Raising a lower bound for paired electrons, a few operators at a time: one C–C σ bond and one C–H σ bond of cyclopropenone with its C4–H6 bond stretched to 2.40 Å

Cyclopropenone (C₃H₂O, SMILES O=C1C=C1, with its heavy atoms numbered from the left), with its C4–H6 bond stretched from 1.07 to 2.40 Å. Bond lengths in Å: C2–C4 1.43. We keep 4 electrons in 4 localized RHF/6-31G orbitals, and freeze the other 24. Filled in the mean field: 1 = σ(C2–C4), 2 = σ(C4–H6). Empty: 3 = σ*(C4–H6), 4 = σ*(C2–C4).

We keep only the states in which every orbital is empty or holds a pair (seniority zero), so that each orbital is a pseudospin. Let b_p remove the pair from orbital p, and n_p = b_p†b_p. Operators on different orbitals commute, b_p b_p = 0 and b_p b_p† = 1 − n_p. Then H = Σ ε_p n_p + Σ_(p<q) [V_pq n_p n_q + K_pq (b_p†b_q + b_q†b_p)], where ε is the energy of a pair, V the repulsion of two pairs and K the exchange integral. It is defined by these rounded values, in millihartree, and any others are zero.
ε1 = −3533, ε2 = −2908, ε3 = −2152, ε4 = −1681
V12 = 1378, V13 = 1200, V14 = 2069, V23 = 1404, V24 = 1409, V34 = 1209
K12 = 46, K13 = 42, K14 = 141, K23 = 136, K24 = 28, K34 = 23

E₀ is the lowest energy of this H for 2 pairs. Leaving out states can only raise the energy, so a lower bound for this H is not one for the whole active space. ⟨H⟩ is linear in the moments, the expectation values of normal-ordered products. As H is real, we can take the state to be real, so that a product and its adjoint have the same moment. Minimizing ⟨H⟩ over all values of the moments that meet a chosen set of necessary conditions is a semidefinite program, and gives a lower bound (the moment or sum-of-squares hierarchy, or bootstrap).

The conditions that we impose are:
- Products of occupations have the moments of some probability distribution over determinants with 2 pairs. Any other moment has the box bounds ±0.5.
- The square O†O has ⟨O†O⟩ ≥ 0 for every real combination O of the operators in a chosen basis, so that their moment matrix ⟨A†B⟩ is positive semidefinite. The basis can hold products of b, b† and n on up to two orbitals. The matrix has a block for each change in the number of pairs: b (with nb), b† (with nb†), b†b (with 1, n and nn), bb and b†b†. A moment enters the program when it first appears in H or in a condition, so a larger basis can bring new unknowns. So we test a candidate on the known part of its matrix, leaving out the operators whose products with it are new moments.

This H is small enough to diagonalize, so we do that first. To make a trial state, we take the main kets of the exact lowest state, and optimize and round their amplitudes. This trial state, which we don't normalize, gives an upper bound. Its kets list the orbitals that hold a pair.
ψ = 50|1 2⟩ − 11|1 3⟩ − 4|2 4⟩ − |2 3⟩ + |3 4⟩
Its energy is U ≈ −5104.432, and its correlation energy, counted from its first ket, is 41. The orbitals hold 1.99, 1.91, 0.09 and 0.01 electrons. By the gap we mean U minus the lower bound, and by a gain or loss a rise or fall of the lower bound. We also use E₀ to judge our progress and decide when to stop.

We start with an empty basis. The bound is then −5479.

At each step we look for single operators or small groups that would rule out the current minimizer, and shortlist them, mainly by cheap estimates that use ψ. We try each candidate by solving again, and keep the one that raises the bound most per operator. Those that we show or work through are picked afterwards: the winner, and a sample that favours large gains and violations. Choices are made before rounding, and ties or very near ties are broken arbitrarily. Gains, losses and computed bounds follow from the rounded gaps, so a very small gain or loss shows as zero. Moments, matrix entries, weights and other diagnostics are each rounded from unrounded values, so they can disagree in the last digits, or show as zero when small. Numbers are computed in floating point unless they are called proved. Proved bounds are rounded outwards, and the windows between them come from the printed numbers, as do percentages. By the minimizer we mean the optimal moments, taken near their analytic centre if they aren't unique.

The dual solution is a certificate: it writes ⟨H⟩ as the bound plus nonnegative terms, such as weighted squares. A term's slack is its value in ψ, so the slacks add up to the gap and show where the bound, or ψ, falls short. In a tight certificate, an operator's square can therefore have a large weight only if the operator nearly annihilates ψ. A certificate's split into squares isn't unique, so squares that we quote in different places can come from different splits. In tables, O combines the new operators, and perhaps some already in the basis, so that its square has a negative average at the minimizer.

Step 1. The gap is 375. We try 22 candidates, and show 8.
The off-diagonal moments that lower the minimizer's energy most, relative to ψ, are ⟨b1†b4⟩ = −0.5 (−0.08 in ψ; coefficient 282 in ⟨H⟩, counting every term with this moment), ⟨b2†b3⟩ = −0.5 (−0.21 in ψ; coefficient 272 in ⟨H⟩), ⟨b1†b2⟩ = −0.5 (0.00 in ψ; coefficient 92 in ⟨H⟩) and ⟨b1†b3⟩ = −0.5 (−0.02 in ψ; coefficient 84 in ⟨H⟩).
add | O | ⟨O†O⟩ | in ψ | gain
1, b1†b4 | b1†b4 + 0.4 | −0.24 | 0.10 | 131
n1, b1†b4 | b1†b4 + 0.4 n1 | −0.24 | 0.10 | 131
n3, b3†b4 | n3 + b3†b4 | −1.0 | 0.06 | 23
b1, b3, b4 | b3 + b4 + 0.6 b1 | −1.8 | 0.29 | 193
b2, b3, b4 | b3 + b4 + 0.6 b2 | −1.8 | 0.15 | 157
b1†, b2†, b3† | b1† + b2† + 0.6 b3† | −1.8 | 0.13 | 193
b1†, b2†, b4† | b1† + b2† + 0.6 b4† | −1.8 | 0.32 | 200
b2†, n2b1† | b2† + n2b1† | −1.0 | 0.06 | 46
We keep b1†, b2† and b4†. To see why b1† and b4† go together, note that b1†|2 4⟩ = b4†|1 2⟩. These kets have amplitudes −4 and 50 in ψ, so they cancel in b1† + 0.08 b4†. Its square averages to 0.00039 in ψ, against 0.0068 for b1† alone. The new certificate has b4† in the square of b1† + 0.2 b2† + 0.11 b4†, with weight 1318, and its cross terms with b4† supply all of the coefficient 282 of ⟨b1†b4⟩ in ⟨H⟩.

Step 2. The gap is 174.6. We try 22 candidates, and show 11.
(a) The minimizer has ⟨b1†b3⟩ = −0.5 (−0.02 in ψ; coefficient 84 in ⟨H⟩), ⟨b2†b3⟩ = −0.5 (−0.21 in ψ; coefficient 272 in ⟨H⟩), ⟨n1⟩ = 0.99, ⟨n2⟩ = 1.00, ⟨n3⟩ = 0.01 and ⟨b1†b2⟩ = 0.00. For O = b1† + b2† + 0.7 b3†,
⟨O†O⟩ = [1 − ⟨n1⟩] + [1 − ⟨n2⟩] + 0.49[1 − ⟨n3⟩] + 2⟨b1†b2⟩ + 1.4⟨b1†b3⟩ + 1.4⟨b2†b3⟩ = 0.01 + 0.00 + 0.49 + 0.00 − 0.70 − 0.70 = −0.90, against 0.21 in ψ.
Adding b3† would constrain ⟨b2†b3⟩, ⟨b1†b3⟩ and ⟨b3†b4⟩, whose box-bound terms have slack 79 + 40 + 23 = 142. It gains 156.5.
(b) For O = b3 + 0.4 b2,
⟨O†O⟩ = ⟨n3⟩ + 0.16⟨n2⟩ + 0.8⟨b2†b3⟩ = 0.01 + 0.16 − 0.40 = −0.23, against 0.031 in ψ.
Adding b2 and b3 would constrain ⟨b2†b3⟩, whose box-bound term has slack 79. They gain 88.4.
Gains from other candidates: the constant, b2†b3 and b3†b1 → 103.0; the constant, b2†b3 and b3†b2 → 95.4; n2 and b2†b3 → 95.4; b3†b2 and n3 → 89.1; b2, b3 and b4 → 118.5; b3 and b4 → 22.9; n2b3† and n3b2† → 100.6; n3b4† and n4b3† → 22.9; n4b3† → 21.9.
We keep b3†. Note that b2†|1 3⟩ = b3†|1 2⟩. These kets have amplitudes −11 and 50 in ψ, so they cancel in b2† + 0.22 b3†. Its square averages to 0.00001 in ψ, against 0.046 for b2† alone. The new certificate has b3† in the square of b2† + 0.31 b1† + 0.23 b3† + 0.07 b4†, with weight 595, and its cross terms with b3† supply all of the coefficient 272 of ⟨b2†b3⟩ in ⟨H⟩.

Step 3. The gap is 18.05. We try 22 candidates, and show 7.
(a) The minimizer has ⟨b3†b4⟩ = −0.5 (0.00 in ψ; coefficient 46 in ⟨H⟩), ⟨n3⟩ = 0.05 and ⟨n3n4⟩ = 0. For O = n3b4† + 0.4 b3†,
⟨O†O⟩ = [⟨n3⟩ − ⟨n3n4⟩] + 0.16[1 − ⟨n3⟩] + 0.8⟨b3†b4⟩ = 0.05 + 0.15 − 0.40 = −0.20, against 0.20 in ψ.
Adding n3b4† would bring in the new moments ⟨n3b1†b4⟩ and ⟨n3b2†b4⟩, and constrain ⟨b3†b4⟩, whose box-bound term has slack 13.7. It gains 7.36.
(b) The minimizer has ⟨n4⟩ = 0. For O = n4b3† + 0.4 b4†,
⟨O†O⟩ = [⟨n4⟩ − ⟨n3n4⟩] + 0.16[1 − ⟨n4⟩] + 0.8⟨b3†b4⟩ = 0.00 + 0.16 − 0.40 = −0.24, against 0.17 in ψ.
Adding n4b3† would bring in the new moments ⟨n4b1†b3⟩ and ⟨n4b2†b3⟩, and constrain ⟨b3†b4⟩, whose box-bound term has slack 13.7. It gains 13.27.
Gains from other candidates: the constant, b2†b3 and b3†b4 → 13.64; the constant and b4†b3 → 7.16; n3 and b3†b4 → 13.66; b3 and b4 → 13.65; n3b4† and n4b3† → 13.66.
We keep n4b3†. The new certificate has n4b3† in the square of n4b3† + 0.03 b4†, with weight 460, and its cross terms with n4b3† supply 27 of the coefficient 46 of ⟨b3†b4⟩ in ⟨H⟩.

Step 4. The gap is 4.78. We try 22 candidates.
Terms with most slack, taking at most one from each block: the square of n4b3† + 0.47 b1† + 0.32 b2† + 0.09 b4† + … with weight 403 has 3.6.
Off the diagonal, the energy is lowered most by ⟨b1†b4⟩ = −0.096 (−0.080 in ψ; coefficient 282 in ⟨H⟩), ⟨b2†b4⟩ = −0.032 (0.000 in ψ; coefficient 56 in ⟨H⟩) and ⟨b3†b4⟩ = −0.030 (0.002 in ψ; coefficient 46 in ⟨H⟩).
As a check, we then solve for each operator not yet in block b†, with these gains: n1b2† → 0.00; n2b1† → 0.00; n1b3† → 0.27; n3b1† → 0.03; n1b4† → 0.12; n4b1† → 1.48; n2b3† → 0.00; n3b2† → 0.00; n2b4† → 0.03; n4b2† → 0.26; n3b4† → 0.39.
The best of these is also the best of our candidates. We keep n4b1†. Note that n4b1†|2 4⟩ = b4†|1 2⟩. These kets have amplitudes −4 and 50 in ψ, so they cancel in n4b1† + 0.08 b4†. Its square averages to 0.000008 in ψ, against 0.0064 for n4b1† alone. The new certificate has n4b1† in the square of n4b1† − 0.46 b1† + 0.04 b4† + …, with weight 3150, and its cross terms with n4b1† supply all of the coefficient 282 of ⟨b1†b4⟩ in ⟨H⟩.

Step 5. The gap is 3.30. We try 22 candidates, and show 9.
Terms with most slack: the square of b2† + 0.99 n4b3† + 0.22 b3† + 0.18 n4b1† + … with weight 140 has 2.8.
The minimizer has ⟨b3†b4⟩ = −0.08 (0.00 in ψ; coefficient 46 in ⟨H⟩), ⟨n2⟩ = 0.95, ⟨n3⟩ = 0.05, ⟨n4⟩ = 0.01, ⟨b2†b3⟩ = −0.21 and ⟨b2†b4⟩ = −0.02. For O = b3 + b4 + 0.2 b2,
⟨O†O⟩ = ⟨n3⟩ + ⟨n4⟩ + 0.04⟨n2⟩ + 2⟨b3†b4⟩ + 0.4⟨b2†b3⟩ + 0.4⟨b2†b4⟩ = 0.050 + 0.010 + 0.038 − 0.160 − 0.084 − 0.008 = −0.154, against 0.010 in ψ.
Adding b2, b3 and b4 gains 2.22.
Other candidates:
add | O | ⟨O†O⟩ | in ψ | gain
1, b2†b3, b3†b4 | b3†b4 + 0.9 b2†b3 + 0.3 | −0.025 | 0.021 | 1.55
b1†b3, n1n4 | b1†b3 − n1n4 | −0.012 | 0.0008 | 1.89
n3, b3†b4 | b3†b4 + 0.8 n3 | −0.090 | 0.038 | 1.70
b3, n1b3, n4b1 | n4b1 − 0.7 b3 + 0.6 n1b3 | −0.0081 | 0.00083 | 1.89
n4b1, n4b3 | n4b1 − n4b3 | −0.013 | 0.0004 | 1.90
n1b3† | n4b3† − 0.7 n4b1† − 0.6 b3† + 0.6 n1b3† | −0.0047 | 0.0041 | 1.88
n3b4† | n4b3† + 0.8 n3b4† | −0.090 | 0.038 | 1.70
b1b4, b3b4 | b1b4 − b3b4 | −0.013 | 0.0004 | 1.90
We keep n1b3†. Note that n1b3†|1 2⟩ = b3†|1 2⟩. So this ket of ψ is annihilated by n1b3† − b3†. Its square averages to 0.0061 in ψ, against 0.95 for n1b3† alone. The new certificate has n1b3† in the square of b3† − n1b3† − n4b3† + 0.15 n4b1†, with weight 1295.

If a square averages to −v at the minimizer, forcing it up to zero should raise the bound by about kv²/2, where k is its stiffness. A new operator often gains more than that, since it allows other squares too. One extra solve gives the stiffness of every square: 1/k = gᵀ(∇²Φ)⁻¹g, where g is the gradient of that average with respect to the independent moments, and Φ = −μ Σ log det is the interior-point solver's barrier, summed over the blocks and scalar inequalities, at the central path's point with μ = gap/200. These estimates can be a poor guide, so we leave them out at steps where box bounds account for much of the gap, and out of a step's table, or its set of worked examples, if that has an estimate far above the gap.

Step 6. The gap is 1.423. We try 22 candidates, and show 9.
Terms with most slack: the square of b2† + 0.63 n1b3† − 0.58 n4b1† + 0.57 n4b3† + … with weight 483 has 1.20.
The minimizer has ⟨b3†b4⟩ = −0.019 (0.002 in ψ; coefficient 46 in ⟨H⟩). For A = b1†b3, B = b1†b4 and C = n1,
⟨A†A⟩ = ⟨n3⟩ − ⟨n1n3⟩ = 0.000
⟨A†B⟩ = ⟨b3†b4⟩ − ⟨n1b3†b4⟩ = −0.009, ⟨B†B⟩ = ⟨n4⟩ − ⟨n1n4⟩ = 0.005
⟨A†C⟩ = ⟨b1†b3⟩ = −0.02, ⟨B†C⟩ = ⟨b1†b4⟩ = −0.07, ⟨C†C⟩ = ⟨n1⟩ = 0.99
So O = A + B + 0.1C has ⟨O†O⟩ = −0.021, against 0.0004 in ψ.
Adding n1, b1†b3 and b1†b4 would give the enlarged matrix the lowest eigenvalue −0.010, whose eigenvector's square has stiffness 1400, which suggests a gain of 0.070. They gain 0.101.
Other candidates:
add | lowest eigenvector of the enlarged matrix | eigenvalue −v | eigenvector's square in ψ | k | kv²/2 | gain
b1†b2, b1†b3, n1n4 | 0.8 n1n4 − 0.5 b1†b3 − 0.4 b1†b2 | −0.0015 | 0.00047 | 210000 | 0.24 | 0.803
b4†b2, b4†b3, n4 | 0.7 b4†b3 + 0.7 n4 + 0.2 b4†b2 | −0.023 | 0.0051 | 1600 | 0.42 | 0.491
b2, b3, b4 | 0.7 b3 + 0.7 b4 + 0.2 b2 | −0.023 | 0.0051 | 1300 | 0.34 | 0.383
n4b1, n4b2 | 0.9 n4b1 − 0.4 n4b2 | −0.0011 | 0.00093 | 170000 | 0.10 | 0.258
n4b1, n4b2, n4b3 | 0.8 n4b1 − 0.5 n4b3 − 0.3 n4b2 | −0.0016 | 0.00030 | 180000 | 0.23 | 0.848
n1b4† | 0.6 b4† − 0.6 n1b4† + 0.4 n4b3† + 0.2 b3† + … | −0.0043 | 0.0038 | 4800 | 0.044 | 0.021
n4b2† | 0.8 n4b2† + 0.5 b2† + 0.1 n4b3† + 0.1 b3† + … | −0.0022 | 0.0029 | 3100 | 0.008 | 0.006
n3b4† | 0.9 n4b3† + 0.3 n3b4† + 0.2 n1b3† − 0.2 b3† | −0.0024 | 0.0078 | 7200 | 0.021 | 0.148
We keep n4b1, n4b2 and n4b3.

Step 7. The gap is 0.575. We try 22 candidates, and show 12.
Terms with most slack: the square of n4b1† − 0.26 b2† + 0.19 n4b3† + 0.07 b4† + … with weight 1192 has 0.38; the square of n4b1 − 0.2 n4b2 − 0.19 n4b3 with weight 1301 has 0.18.
(a) The minimizer has ⟨n1b2†b3⟩ = −0.2105 (−0.2084 in ψ; coefficient 0 in ⟨H⟩), ⟨n1⟩ = 0.9940, ⟨n1n2⟩ = 0.9500 and ⟨n1n3⟩ = 0.044. For O = n1b2† + 0.2 n1b3†,
⟨O†O⟩ = [⟨n1⟩ − ⟨n1n2⟩] + 0.04[⟨n1⟩ − ⟨n1n3⟩] + 0.4⟨n1b2†b3⟩ = 0.0440 + 0.0380 − 0.0842 = −0.0022, against 0.00038 in ψ.
Adding n1b2† would bring in the new moments ⟨n1b2†b4⟩ and ⟨n1n4b2†b3⟩, and give eigenvalue −0.0042 and stiffness 2900, so we expect 0.026. It gains 0.015.
(b) The minimizer has ⟨b3†b4⟩ = −0.0126 (0.002 in ψ; coefficient 46 in ⟨H⟩), ⟨n4⟩ = 0.0057, ⟨n1n4⟩ = 0.0002, ⟨n3n4⟩ = 0.0028 and ⟨n1b3†b4⟩ = −0.0072. For O = b4† − n1b4† + n4b3†,
⟨O†O⟩ = [1 − ⟨n4⟩] + [⟨n1⟩ − ⟨n1n4⟩] + [⟨n4⟩ − ⟨n3n4⟩] − 2[⟨n1⟩ − ⟨n1n4⟩] + 2⟨b3†b4⟩ − 2⟨n1b3†b4⟩ = 0.9943 + 0.9938 + 0.0029 − 1.9876 − 0.0252 + 0.0144 = −0.0074, against 0.0095 in ψ.
Adding n1b4† would bring in the new moment ⟨n1b2†b4⟩, and give eigenvalue −0.0029 and stiffness 3900, so we expect 0.016. It gains 0.021.
(c) The minimizer has ⟨n2⟩ = 0.95, ⟨n3⟩ = 0.047, ⟨n2n4⟩ = 0.00, ⟨b2†b3⟩ = −0.211, ⟨b2†b4⟩ = −0.007 and ⟨n4b2†b3⟩ = 0.000. For O = b4†b3 + 0.8 n4 + 0.2 b4†b2,
⟨O†O⟩ = [⟨n3⟩ − ⟨n3n4⟩] + 0.64⟨n4⟩ + 0.04[⟨n2⟩ − ⟨n2n4⟩] + 1.6⟨b3†b4⟩ + 0.4[⟨b2†b3⟩ − ⟨n4b2†b3⟩] + 0.32⟨b2†b4⟩ = 0.044 + 0.004 + 0.038 − 0.020 − 0.084 − 0.002 = −0.020, against 0.0072 in ψ.
Adding b4†b2, b4†b3 and n4 would give eigenvalue −0.013 and stiffness 1900, so we expect 0.16. They gain 0.173.
Gains from other candidates: b2†b1 and b3†b1 → 0.014; b3†b2 and n1n3 → 0.013; b4†b1, b4†b3 and n4 → 0.118; b4†b2 and b4†b3 → 0.011; b2, b3 and b4 → 0.173; b2, b4 and n1b3 → 0.050; n4b2† → 0.016; b1b2 and b1b3 → 0.016; b2†b4† and b3†b4† → 0.016.
We keep b4†b2, b4†b3 and n4. Note that b4†b3|1 3⟩ = b4†b2|1 2⟩. These kets have amplitudes −11 and 50 in ψ, so they cancel in b4†b3 + 0.22 b4†b2. Its square averages to 0.00040 in ψ, against 0.046 for b4†b3 alone. The new certificate has b4†b2 in the square of b4†b3 + 0.3 n4 + 0.22 b4†b2, with weight 50.

With 13 operators added, the bound is −5104.834 and the gap is 0.402. We stop here, because little is left to gain in this way.

Gains from completing one block: b†b → 0.120; b → 0.120; b† → 0.018; bb → 0.008; b†b† → 0.008.
Putting every allowed operator into the basis would leave a gap of 0.282.

A cheaper search takes the candidate with the highest score per operator at each step, without trying the others. Let −v be the lowest eigenvalue that the candidate's block would have at the minimizer, and s the average in ψ of that eigenvector's square. From the same start, each score picks up to 13 operators, and stops sooner if it finds no candidate that fits. These are its picks, and the gap after each:
By the violation v: b1, b3 and b4 → 182.0; b2 → 37.4; n1b2† and n2b1† → 3.60; b1†, b2† and b3† → 1.705; n2b3† → 1.616; n3b1† → 0.593; n1b3† → 0.560; b4† → 0.290.
By the relative violation v/(v + s): n3b4† and n4b3† → 352; n1b2† and n2b1† → 306; b2† and b3† → 200.1; b1† → 158.7; n1b4† → 31.4; n4b1† → 28.92; b4† → 1.591; n2b4† → 1.551; n4b1 and n4b3 → 1.270.
By their product v²/(v + s): b1†, b2† and b3† → 181.6; b4† → 18.05; n3b4† and n4b3† → 4.39; n4b1† → 1.595; b3†b2, n3 and b3†b4 → 1.007; b3†b1 → 0.975; n3b1† → 0.373; b2†b4 → 0.297.
The search above left 0.402 after 13 operators.

For a proof in whole numbers, we take the conditions that we chose, and leave out operators or split blocks wherever that loses little. We then search for whole numbers near their sum-of-squares certificate for 10⟨H⟩, by lattice reduction and simulated annealing. Each Gram matrix Z below is given by its lower triangle. It is positive semidefinite, since in Gaussian elimination every pivot is positive, and so Σ Z_AB ⟨A†B⟩ ≥ 0.

b4†b3: 420
n4: 185 95
b4†b2: 96 42 22
Pivots: 420, 14, 0.05

n4b1: 13278
n4b2: −1968 312
Pivots: 13278, 20

n4b1†: 31829
b1†: −13626 13924
b2†: 1968 460 5671
b3†: 132 420 1264 289
b4†: 1377 33 238 54 108
n4b3†: 0 −132 96 18 −9 7
Pivots: 31829, 8091, 5340, 0.007, 0.01, 0.26

Single squares, with |O|² = O†O: 277|n4b3|²
Subtract the averages of all these from 10⟨H⟩. For example, these coefficients of 10⟨H⟩ split as follows:
⟨b1†b2⟩: 920 = 920 (b†)
⟨b1†b3⟩: 840 = 840 (b†)
⟨b1†b4⟩: 2820 = 2820 (b†)
⟨b2†b3⟩: 2720 = 192 (b†b) + 2528 (b†)
⟨b2†b4⟩: 560 = 84 (b†b) + 476 (b†)
⟨b3†b4⟩: 460 = 370 (b†b) + 90 (b†)
The part of the remainder that has only occupations is −19992 − 21406⟨n1⟩ − 23431⟨n2⟩ − 21651⟨n3⟩ − 21417⟨n4⟩ + 13780⟨n1n2⟩ + 12000⟨n1n3⟩ + 11989⟨n1n4⟩ + 14040⟨n2n3⟩ + 13800⟨n2n4⟩ + 12276⟨n3n4⟩.
Its values on determinants are −51049 on n1n2, −51049 on n1n3, −51040 on n2n4, −51034 on n2n3, −50826 on n1n4 and −50784 on n3n4.
Every other moment cancels.
So E₀ ≥ −51049/10. The computed bound was −5104.834, so this shorter proof gives up 0.066.

With the trial state, we have proved −5104.900 ≤ E₀ ≤ −5104.431, a window of 0.469, or 1.1% of ψ's correlation energy. Our earlier diagonalization gave E₀ ≈ −5104.713, so the lower bound is off by 0.187 and the upper by 0.282.